Casimir bounds for a Heisenberg magnet in a field on an infinite decorated chain of three sites per cell

Site i has spin sᵢ and spin vector Sᵢ (ħ = 1). H is the sum of h over all shifts of the site numbers by multiples of 3. Enclose the ground-state energy per cell, e₀, for
  (a) h = 2S₁·S₂ + 3S₁·S₄ + 2S₁·S₅ + 5S₂·S₃ + 2S₃·S₄ + 3S₃·S₆ − 9(S₁ᶻ + S₂ᶻ + S₃ᶻ), with spin 1/2 on sites 1 and 3; 5/2 on site 2
  (b) h = S₁·S₂ + S₁·S₄ + S₁·S₅ + 2S₂·S₃ + 2S₃·S₄ + S₃·S₆ − 11(S₁ᶻ + S₂ᶻ + S₃ᶻ), with all spins 3/2

Bounds are rounded outwards (lower ones down, upper ones up). Percentages come from the rounded numbers as printed.

(a) Giving each term its own lowest eigenvalue, e₀ ≥ −213/4. Larger blocks can do better, and the addition of angular momenta solves some of them. Translates of a term count as the same term.

If the spins of two groups of sites add up to p ≥ q, the scalar product of their spin vectors is at least −q(p + 1). Two groups of sites whose spins add up to p and q have, at total spin S, a scalar product of at least [S(S+1) − p(p+1) − q(q+1)]/2. When a block's field μ equals one of its allowed values of S, S(S+1)/2 − μS is least there. Allowing single bonds to take shares of the field, write h as the sum of the left sides in
  (5/2)S₄·S₁ ≥ −(5/2)·(1/2)·(3/2) = −15/8
  (1/2)[S₄·S₁ − (S₁ + S₄)ᶻ] ≥ (1/2)[(2 − 2·(3/4))/2 − 1] = −3/8
  2[S₄·S₃ − (S₃ + S₄)ᶻ] ≥ 2[(2 − 2·(3/4))/2 − 1] = −3/2
  2S₁·S₂ ≥ −2·(1/2)·(7/2) = −7/2
  2[S₁·S₅ − 3(S₁ + S₅)ᶻ] ≥ 2[(12 − 3/4 − 35/4)/2 − 9] = −31/2
  4S₂·S₃ ≥ −4·(1/2)·(7/2) = −7
  S₂·S₃ − 3(S₂ + S₃)ᶻ ≥ (12 − 35/4 − 3/4)/2 − 9 = −31/4
  S₆·S₃ ≥ −(1/2)·(3/2) = −3/4
  2[S₆·S₃ − (S₃ + S₆)ᶻ] ≥ −3/2
The shared terms add up: 5/2 + 1/2 = 3 for S₁·S₄; −(1/2)·2 − 2 − 2·3 = −9 for S₁ᶻ; −2 − 1·3 − 2·2 = −9 for S₃ᶻ; −2·3 − 1·3 = −9 for S₂ᶻ; 4 + 1 = 5 for S₂·S₃; 1 + 2 = 3 for S₃·S₆. So e₀ ≥ −159/4 = −39.75.

Allowing stars (a site with some of its neighbours), write h as the sum of the left sides in
  S₄·(S₁ + S₇) ≥ −(1/2)·2 = −1
  (3/10)S₄·(S₁ + S₃ + S₇) ≥ −(3/10)·(1/2)·(5/2) = −3/8
  (1/5)S₄·(S₁ + S₃ + S₅ + S₇ + S₈) ≥ −(1/5)·(1/2)·(15/2) = −3/4
  (9/5)[S₅·(S₁ + S₆) − (5/2)(S₁ + S₅ + S₆)ᶻ] ≥ (9/5)[(35/4 − 35/4 − 2)/2 − 25/4] = −261/20
  (9/5)[S₂·(S₁ + S₃) − (5/2)(S₁ + S₂ + S₃)ᶻ] ≥ −261/20
  (1/10)S₆·(S₃ + S₇ + S₉) ≥ −(1/10)·(1/2)·(5/2) = −1/8
  (7/5)S₆·(S₃ + S₅ + S₇ + S₉) ≥ −(7/5)·(1/2)·5 = −7/2
Here 1·2 + (3/10)·2 + (1/5)·2 = 3 for S₁·S₄; 3/10 + 1/5 + 1/10 + 7/5 = 2 for S₃·S₄; 1/5 + 9/5 = 2 for S₁·S₂, S₁·S₅; 9/5 + 9/5 + 7/5 = 5 for S₂·S₃; −(9/5)·(5/2) − (9/5)·(5/2) = −9 for S₂ᶻ, S₁ᶻ, S₃ᶻ; (1/10)·2 + (7/5)·2 = 3 for S₃·S₆. So e₀ ≥ −31.85. Allowing fully connected groups gains nothing. Allowing bipartite blocks (two groups with every bond between them) gains nothing.

For an upper bound, take the state, repeated every six sites, with
  S₂ and S₃ coupled to spin 2 up, with scalar product −7/4 and ⟨S₂ᶻ⟩ = 7/3, ⟨S₃ᶻ⟩ = −1/3
  S₄ + S₆ (spin 1) and S₅ + S₇ (spin 3) coupled to spin 2 up, with scalar product −4 and ⟨S₄ᶻ⟩ = ⟨S₆ᶻ⟩ = −1/3, ⟨S₅ᶻ⟩ = 20/9, ⟨S₇ᶻ⟩ = 4/9
In a group of sites at its largest spin p, Sᵢ acts as sᵢ/p times the group's spin, and an inner bond gives sᵢsⱼ. The moments follow from a rule: if spins p and q are coupled to total spin S with Sᶻ = S, the first has the mean z component [S(S+1) + p(p+1) − q(q+1)]/(2S + 2). A bond between separate factors of the state gives ⟨Sᵢᶻ⟩⟨Sⱼᶻ⟩. Two cells give e₀ ≤ [2·(4/9)·(7/3) + 3·(4/9)·(−1/3) + 2·(4/9)·(20/9) + 5·(−7/4) + 2·(−1/3)·(−1/3) + 3·(−1/3)·(−1/3) + 2·(−5/3) + 3·(−1/3) + 2·(−1/3)·(7/3) + 5·(−5/3) + 2·(−1/3) + 3·(−1/3)·(−1/3) − 9·4]/2 ≤ −27.5725.

Hence −31.85 ≤ e₀ ≤ −27.5725, a gap of 16% of the trial energy's depth below the spectrum's mean (at 0).

(b) Term by term, e₀ ≥ −159/2.

Allowing single bonds to take shares of the field, write h as the sum of the left sides in
  S₄·S₁ − 2(S₁ + S₄)ᶻ ≥ (6 − 2·(15/4))/2 − 4 = −19/4
  2[S₄·S₃ − (S₃ + S₄)ᶻ] ≥ 2[(2 − 2·(15/4))/2 − 1] = −15/2
  S₁·S₂ − 3(S₁ + S₂)ᶻ ≥ (12 − 2·(15/4))/2 − 9 = −27/4
  S₁·S₅ − 2(S₁ + S₅)ᶻ ≥ −19/4
  2[S₂·S₃ − 3(S₂ + S₃)ᶻ] ≥ 2[(12 − 2·(15/4))/2 − 9] = −27/2
  (1/2)[S₆·S₃ − (S₃ + S₆)ᶻ] ≥ (1/2)[(2 − 2·(15/4))/2 − 1] = −15/8
  (1/2)[S₆·S₃ − 2(S₃ + S₆)ᶻ] ≥ (1/2)[(6 − 2·(15/4))/2 − 4] = −19/8
Here −1·4 − 2 − 1·3 − 1·2 = −11 for S₁ᶻ; −2 − 2·3 − (1/2)·2 − (1/2)·4 = −11 for S₃ᶻ; −1·3 − 1·2 − 2·3 = −11 for S₂ᶻ; 1/2 + 1/2 = 1 for S₃·S₆. So e₀ ≥ −83/2 = −41.5.

Allowing stars, write h as the sum of the left sides in
  (15/16)[S₄·S₁ − 2(S₁ + S₄)ᶻ] ≥ (15/16)[(6 − 2·(15/4))/2 − 4] = −285/64
  (15/8)[S₄·S₃ − 2(S₃ + S₄)ᶻ] ≥ (15/8)[(6 − 2·(15/4))/2 − 4] = −285/32
  2[S₂·S₃ − 2(S₂ + S₃)ᶻ] ≥ 2[(6 − 2·(15/4))/2 − 4] = −19/2
  (13/16)[S₆·S₃ − 2(S₃ + S₆)ᶻ] ≥ (13/16)[(6 − 2·(15/4))/2 − 4] = −247/64
  S₁·(S₂ + S₅) − (7/2)(S₁ + S₂ + S₅)ᶻ ≥ (63/4 − 15/4 − 12)/2 − 49/4 = −49/4
  (1/32)S₄·(S₁ + S₃ + S₇) ≥ −(1/32)·(3/2)·(11/2) = −33/128
  (3/32)S₆·(S₃ + S₇ + S₉) ≥ −(3/32)·(3/2)·(11/2) = −99/128
Here 15/16 + (1/32)·2 = 1 for S₁·S₄; −(15/16)·4 − (15/8)·2 − 1·(7/2) = −11 for S₁ᶻ; 15/8 + 1/32 + 3/32 = 2 for S₃·S₄; −(15/8)·2 − 2·2 − (13/16)·4 = −11 for S₃ᶻ; −2·2 − 1·7 = −11 for S₂ᶻ; 13/16 + (3/32)·2 = 1 for S₃·S₆. So e₀ ≥ −40.

Over all pairs of a group with total spin S, Σ Sᵢ·Sⱼ = [S(S+1) − Σ sᵢ(sᵢ+1)]/2. Allowing fully connected groups, write h as the sum of the left sides in
  (17/20)(−S₂ᶻ) ≥ −51/40
  (17/20)[S₄·S₃ − (S₃ + S₄)ᶻ] ≥ (17/20)[(2 − 2·(15/4))/2 − 1] = −51/16
  (9/10)[S₆·(S₃ + S₅) − (7/2)(S₃ + S₅ + S₆)ᶻ] ≥ (9/10)[(63/4 − 15/4 − 12)/2 − 49/4] = −441/40
  (11/10)[S₃·(S₂ + S₄) − (7/2)(S₂ + S₃ + S₄)ᶻ] ≥ (11/10)[(63/4 − 15/4 − 12)/2 − 49/4] = −539/40
  (1/20)S₆·(S₃ + S₇ + S₉) ≥ −(1/20)·(3/2)·(11/2) = −33/80
  (7/20)[S₁·S₄ + S₁·S₅ + S₄·S₅ − (5/2)(S₁ + S₄ + S₅)ᶻ] ≥ (7/20)[(35/4 − 3·(15/4))/2 − 25/4] = −21/8
  (13/20)[S₁·S₄ + S₁·S₅ + S₄·S₅ − (7/2)(S₁ + S₄ + S₅)ᶻ] ≥ (13/20)[(63/4 − 3·(15/4))/2 − 49/4] = −13/2
Here −17/20 − (9/10)·(7/2) − (11/10)·(7/2) − (7/20)·(5/2) − (13/20)·(7/2) = −11 for S₂ᶻ; 17/20 + 11/10 + 1/20 = 2 for S₃·S₄; −17/20 − (11/10)·(7/2) − (7/20)·5 − (13/20)·7 = −11 for S₁ᶻ; −17/20 − (9/10)·7 − (11/10)·(7/2) = −11 for S₃ᶻ; 9/10 + (1/20)·2 = 1 for S₃·S₆; 9/10 + 11/10 = 2 for S₂·S₃; 7/20 + 13/20 = 1 for S₁·S₄, S₁·S₅, S₁·S₂. So e₀ ≥ −77/2 = −38.5.

Allowing bipartite blocks, write h as the sum of the left sides in
  (1/5)[S₄·S₃ − 2(S₃ + S₄)ᶻ] ≥ (1/5)[(6 − 2·(15/4))/2 − 4] = −19/20
  (9/10)[S₂·S₃ − 2(S₂ + S₃)ᶻ] ≥ (9/10)[(6 − 2·(15/4))/2 − 4] = −171/40
  (1/2)[S₂·S₃ − 3(S₂ + S₃)ᶻ] ≥ (1/2)[(12 − 2·(15/4))/2 − 9] = −27/8
  (2/5)[S₆·S₃ − 2(S₃ + S₆)ᶻ] ≥ (2/5)[(6 − 2·(15/4))/2 − 4] = −19/10
  (3/5)[S₁·(S₂ + S₅) − (7/2)(S₁ + S₂ + S₅)ᶻ] ≥ (3/5)[(63/4 − 15/4 − 12)/2 − 49/4] = −147/20
  (3/5)[S₃·(S₂ + S₄) − (7/2)(S₂ + S₃ + S₄)ᶻ] ≥ −147/20
  (2/5)[S₁·S₄ + S₁·S₅ + S₄·S₅ − (7/2)(S₁ + S₄ + S₅)ᶻ] ≥ (2/5)[(63/4 − 3·(15/4))/2 − 49/4] = −4
  (3/5)[(S₄ + S₆)·(S₃ + S₇) − 3(S₃ + S₄ + S₆ + S₇)ᶻ] ≥ (3/5)[(12 − 2·12)/2 − 9] = −9
Here 1/5 + 3/5 + (3/5)·2 = 2 for S₃·S₄; −(1/5)·2 − (3/5)·(7/2) − (3/5)·(7/2) − (2/5)·7 − (3/5)·6 = −11 for S₁ᶻ; −(1/5)·2 − (9/10)·2 − (1/2)·3 − (2/5)·4 − (3/5)·(7/2) − (3/5)·6 = −11 for S₃ᶻ; 9/10 + 1/2 + 3/5 = 2 for S₂·S₃; −(9/10)·2 − (1/2)·3 − (3/5)·7 − (3/5)·(7/2) − (2/5)·(7/2) = −11 for S₂ᶻ; 2/5 + 3/5 = 1 for S₃·S₆, S₁·S₄; 3/5 + 2/5 = 1 for S₁·S₂, S₁·S₅. So e₀ ≥ −191/5 = −38.2.

For an upper bound, take the state, repeated every six sites, with
  S₇ + S₉ (spin 3) and S₆ + S₈ + S₁₀ (spin 9/2) coupled to spin 11/2 up, with scalar product −1/2 and ⟨S₆ᶻ⟩ = ⟨S₈ᶻ⟩ = ⟨S₁₀ᶻ⟩ = 97/78, ⟨S₇ᶻ⟩ = ⟨S₉ᶻ⟩ = 23/26
  S₅ᶻ = 3/2
Two cells give e₀ ≤ [−1/12 − 1/12 + (23/26)·(3/2) + 2·(−1/12) + 2·(−1/12) + (23/26)·(97/78) + (97/78)·(3/2) + (97/78)·(23/26) + (97/78)·(97/78) + 2·(3/2)·(97/78) + 2·(−1/12) − 1/12 − 11·7]/2 ≤ −33.5401.

Hence −38.2 ≤ e₀ ≤ −33.5401, a gap of 14% of the trial energy's depth below the spectrum's mean (at 0).